Testing second-order perturbation theory for a sextic potential in five dimensions

(a) A particle in five dimensions has H = −∇² + V with V = r⁶/20 − r⁴/5 + r² (ħ²/2m = 1). E₀ is its lowest energy. Let C be the energy through second order in P = r⁶/20 − r⁴/5. First order is too high and the second-order term is negative, which suggests E₀ ≥ C. Prove or refute this.
(b) As in (a), with V = r⁶/20 − r⁴/2 + r² and P = r⁶/20 − r⁴/2.

Bounds are rounded outwards (lower ones down, upper ones up), and in the proof C is rounded towards E₀. Gaps and percentages come from the rounded numbers as printed.

(a) The ground state has no node, so work among radial states. Here ∇²ψ = ψ″ + 4ψ′/r, with weight r⁴.

Without P the state is φ = e^(−r²/2), at energy 5. Averaging over the normalized φ², ⟨rⁿ⁺²⟩/⟨rⁿ⟩ = (n + 5)/2, so ⟨r²⟩ = 5/2, ⟨r⁴⟩ = 35/4, ⟨r⁶⟩ = 315/8, ⟨r⁸⟩ = 3465/16, ⟨r¹⁰⟩ = 45045/32 and ⟨r¹²⟩ = 675675/64. Then the first order is ⟨r⁶/20 − r⁴/5⟩ = 63/32 − 7/4 = 7/32. The correction gφ solves −∇²g + 2rg′ = −r⁶/20 + r⁴/5 + 7/32, and matching powers gives g = −r⁶/240 − r⁴/320 − 7r²/320. The second order is
  ⟨g(P − 7/32)⟩ = ⟨−r¹²/4800 + 13r¹⁰/19200 − 3r⁸/6400 + 203r⁶/38400 + 7r⁴/10240 + 49r²/10240⟩ = −9009/4096 + 39039/40960 − 2079/20480 + 4263/20480 + 49/8192 + 49/4096 = −11487/10240
so C = 5 + 7/32 − 11487/10240 = 41953/10240 < 4.10.

For real W(r), integrating ‖ψ′ + Wψ‖² by parts gives H = A†A + U, with A = d/dr + W and U = V + div W − W², where div W = W′ + 4W/r (it is enough to treat ψ that vanish near r = 0). As A†A ≥ 0, E₀ ≥ inf U, and a number lies under U if the difference can be written with no negative term. With W = ar, U = r⁶/20 − r⁴/5 + (1 − a²)r² + 5a, and inf U is largest near a = 0.978. For W = r,
  div W = 5 and W² = r²
  U = r⁶/20 − r⁴/5 + 5
  U − 9/2 = r⁶/20 − r⁴/5 + 1/2 = (r² − 8/3)²(r²/20 + 1/15) + 7/270 ≥ 0
so E₀ ≥ 9/2 = 4.5. That exceeds C, so the claim is true here.

Upper bound. The mean energy of any trial state is at least E₀. The state ψ = e^(−ar²/2) has ⟨rⁿ⁺²⟩/⟨rⁿ⟩ = (n + 5)/(2a), and kinetic energy 5a/2. So ⟨H⟩ = 5a/2 + 63/(32a³) − 7/(4a²) + 5/(2a), which has a minimum near a = 1.21, and a = 5/4 gives E₀ ≤ 25/8 + 126/125 − 28/25 + 2 = 5013/1000 < 5.02.

So 4.50 ≤ E₀ ≤ 5.02, a gap of 11% of the zero-point energy. Numerically (uncertified) E₀ ≈ 4.940. On the same scale the lower bound misses it by 8.9%, and the upper by 1.6%. C ≈ 4.097 lies below the numerical E₀ by 17% of that scale.

(b) Without P the state is φ = e^(−r²/2), at energy 5. Averaging over the normalized φ², ⟨rⁿ⁺²⟩/⟨rⁿ⟩ = (n + 5)/2, so ⟨r²⟩ = 5/2, ⟨r⁴⟩ = 35/4, ⟨r⁶⟩ = 315/8, ⟨r⁸⟩ = 3465/16, ⟨r¹⁰⟩ = 45045/32 and ⟨r¹²⟩ = 675675/64. Then the first order is ⟨r⁶/20 − r⁴/2⟩ = 63/32 − 35/8 = −77/32. The correction gφ solves −∇²g + 2rg′ = −r⁶/20 + r⁴/2 − 77/32, and matching powers gives g = −r⁶/240 + 11r⁴/320 + 77r²/320. The second order is
  ⟨g(P + 77/32)⟩ = ⟨−r¹²/4800 + 73r¹⁰/19200 − 33r⁸/6400 − 1001r⁶/7680 + 847r⁴/10240 + 5929r²/10240⟩ = −9009/4096 + 219219/40960 − 22869/20480 − 21021/4096 + 5929/8192 + 5929/4096 = −9471/10240
so C = 5 − 77/32 − 9471/10240 = 17089/10240 > 1.66.

Take ψ = (1 − r²/2 + r⁴/2)φ with φ = e^(−3r²/4), so that ψ′/φ = −3r⁵/4 + 11r³/4 − 5r/2. Averaging over the normalized φ², ⟨rⁿ⁺²⟩/⟨rⁿ⟩ = (n + 5)/3, so ⟨r²⟩ = 5/3, ⟨r⁴⟩ = 35/9, ⟨r⁶⟩ = 35/3, ⟨r⁸⟩ = 385/9, ⟨r¹⁰⟩ = 5005/27, ⟨r¹²⟩ = 25025/27 and ⟨r¹⁴⟩ = 425425/81. Then
  norm = ⟨r⁸/4 − r⁶/2 + 5r⁴/4 − r² + 1⟩ = 385/36 − 35/6 + 175/36 − 5/3 + 1 = 163/18
  kinetic = ⟨9r¹⁰/16 − 33r⁸/8 + 181r⁶/16 − 55r⁴/4 + 25r²/4⟩ = 5005/48 − 4235/24 + 6335/48 − 1925/36 + 125/12 = 1205/72
  potential = ⟨r¹⁴/80 − 3r¹²/20 + 9r¹⁰/16 − 47r⁸/40 + 9r⁶/5 − 3r⁴/2 + r²⟩ = 85085/1296 − 5005/36 + 5005/48 − 3619/72 + 21 − 35/6 + 5/3 = −1643/648
and E₀ ≤ (1205/72 − 1643/648)/(163/18) = 4601/2934 < 1.57. That is less than C, so the claim is false.

A valid lower bound. With W = br³ + a/r, U = (1/20 − b²)r⁶ − r⁴/2 + (−2ab + 7b + 1)r² + (3a − a²)/r², and inf U is largest near a = 0.0361 and b = 0.0987. For W = r³/12 + 1/(30r),
  div W = 7r²/12 + 1/(10r²) and W² = r⁶/144 + r²/180 + 1/(900r²)
  U = 31r⁶/720 − r⁴/2 + 71r²/45 + 89/(900r²)
  r²(U − 2/3) = 31r⁸/720 − r⁶/2 + 71r⁴/45 − 2r²/3 + 89/900 = (31/720)(r⁴ − 180r²/31 + 4/3)² + 19r⁴/1674 + 181/8100 ≥ 0
so E₀ ≥ 2/3 > 0.66.

So 0.66 ≤ E₀ ≤ 1.57, a gap of 33% of the zero-point energy (2.77). Numerically (uncertified) E₀ ≈ 1.464. On the same scale the lower bound misses it by 29%, and the upper by 3.8%. C ≈ 1.669 lies above the numerical E₀ by 7.4% of that scale.